A particle in a floor plan of ten rectangles

· · · A ·
· · B C D
· E F G ·
H I J · ·

The columns are 2, 1, 2, 1 and 1 wide, and the rows, from the top, 3, 3, 3 and 2 high. Bound the lowest eigenvalue λ of the continuum −∇² in the lettered region, with ψ = 0 on its walls. How is the kinetic energy shared between the directions?

Bounds, including the ranges in percent, are rounded outwards (lower ones down, upper ones up). Gaps and those ranges come from the printed bounds.

Enlarging the region lowers λ, so the enclosing 7×11 box gives λ ≥ π²(1/49 + 1/121) ≥ 0.2829. Rounding it into a disc of the same area 37 also lowers it (Faber–Krahn), so λ ≥ 2.4048²π/37 ≥ 0.4910. Along a wall-to-wall chord of length ℓ, the kinetic energy is at least π²/ℓ² per unit probability. Summed over the axis-parallel chords through a point, 1/ℓ² is 1/64 + 1/25 = 89/1600 in J; 1/81 + 1/16 = 97/1296 in C and G; 1/64 + 1/16 = 5/64 in B and F; 1/25 + 1/25 = 2/25 in I; 1/25 + 1/16 = 41/400 in E; 1/16 + 1/9 = 25/144 in D; and no less in A and H. So λ ≥ 89π²/1600 ≥ 0.5489.

The inscribed 3×6 rectangle BCFG gives λ ≤ 5π²/36 ≤ 1.371. A better trial state mixes the normalized ground states of four rectangles, each extended by zero: u₁ on BCFG (3×6, level 1.371), u₂ on EFIJ (3×5, level 1.492), u₃ on BCD (4×3, level 1.714) and u₄ on EFG (4×3, level 1.714). Where they overlap, (∫uᵢuⱼ, ∫∇uᵢ·∇uⱼ) is (0.240, −0.0199) for u₁u₂; (0.534, 0.477) for u₁u₃ and u₁u₄; (0.652, 0.661) for u₂u₄. These are rounded to the safe side, and ψ = 10u₁ + 8u₂ + 2u₃ + 3u₄ has ∫ψ² ≥ 300.096 and ∫|∇ψ|² ≤ 331.114, so λ ≤ 1.104.

Hersch's method gives each shared edge its own number p, and adds p∫ψ² over that edge to the energy on one side and −p∫ψ² on the other, which changes nothing in total. Each rectangle then separates into intervals with these Robin coefficients at their ends (∞ at walls), and λ is at least the lowest rectangle's level. The table gives each interval's two coefficients and its ground state, with rounded constants and coordinates measured within the rectangle, and adds up the exact levels, each rounded down.

rectangle | x ends: ground state | y ends: ground state | level ≥
A | (∞, ∞): sin(πx) | (−3, ∞): sinh(3.00(3−y)) | 9.869 − 9.000 = 0.869
B | (∞, 0.18): sin(0.886x) | (−0.27, ∞): sin(0.247(3−y)) | 0.784 + 0.060 = 0.844
C | (−0.18, 1.08): cos(0.734x + 0.24) | (0.15, 3): sin(0.552(3−y) + 0.18) | 0.538 + 0.304 = 0.842
D | (−1.08, ∞): sinh(0.494(1−x)) | (∞, ∞): sin(πy/3) | −0.244 + 1.096 = 0.852
E | (∞, −0.83): sin(0.702x) | (0.14, ∞): sin(0.600(3−y)) | 0.492 + 0.360 = 0.852
F | (0.83, 0.76): cos(0.789x − 0.81) | (0.55, 0.27): cos(0.465y − 0.87) | 0.622 + 0.216 = 0.838
G | (−0.76, ∞): sin(0.828(1−x)) | (∞, −0.15): sin(0.405y) | 0.686 + 0.164 = 0.850
H | (∞, −1.29): sinh(1.27x) | (∞, ∞): sin(πy/2) | −1.624 + 2.467 = 0.843
I | (1.29, −0.35): sin(0.608x + 0.44) | (∞, −0.14): sin(0.685y) | 0.369 + 0.468 = 0.837
J | (0.35, ∞): sin(0.960(2−x)) | (∞, −0.55): sinh(0.277y) | 0.921 − 0.077 = 0.844

Hence λ ≥ 0.837, set by I. Subdividing tightens this. Each row below uses the optimal p on its grid for the lower bound, and Rayleigh–Ritz with piecewise biquadratic functions for the upper one. Graded parts grow as 1:3:5:… from both ends.

parts per side | numbers p | functions | lower | upper | gap/upper | time
1 | 11 | 23 | 0.842 | 0.980 | 14% | 8 ms
2 equal | 62 | 125 | 0.889 | 0.961 | 7.5% | 20 ms
4 equal | 284 | 569 | 0.919 | 0.954 | 3.7% | 20 ms
8 equal | 1208 | 2417 | 0.935 | 0.951 | 1.7% | 90 ms
8 graded | 1208 | 2417 | 0.9415 | 0.9491 | 0.80% | 90 ms
16 graded | 4976 | 9953 | 0.9466 | 0.9488 | 0.23% | 0.4 s

The certificate's 0.837 closes 72% of the gap between the chords' 0.5489 and the upper bound 0.9488.

Let T be the ground state's kinetic energy along the x axis. Multiplying that term by t is the same as dividing lengths along the axis by √t, and the new level is at most 0.9488 + (t − 1)T.

t | lower | upper | hence
0.25 | 0.3974 | 0.3990 | T ≤ 0.736
0.64 | 0.6904 | 0.6932 | T ≤ 0.718
0.81 | 0.8119 | 0.8152 | T ≤ 0.721
1.21 | 1.0900 | 1.0942 | T ≥ 0.672
1.44 | 1.2465 | 1.2512 | T ≥ 0.676
4 | 2.9032 | 2.9123 | T ≥ 0.651

With 0.9466 ≤ λ ≤ 0.9488, T is 71% to 76% of λ along x (the best trial state has 73.5%).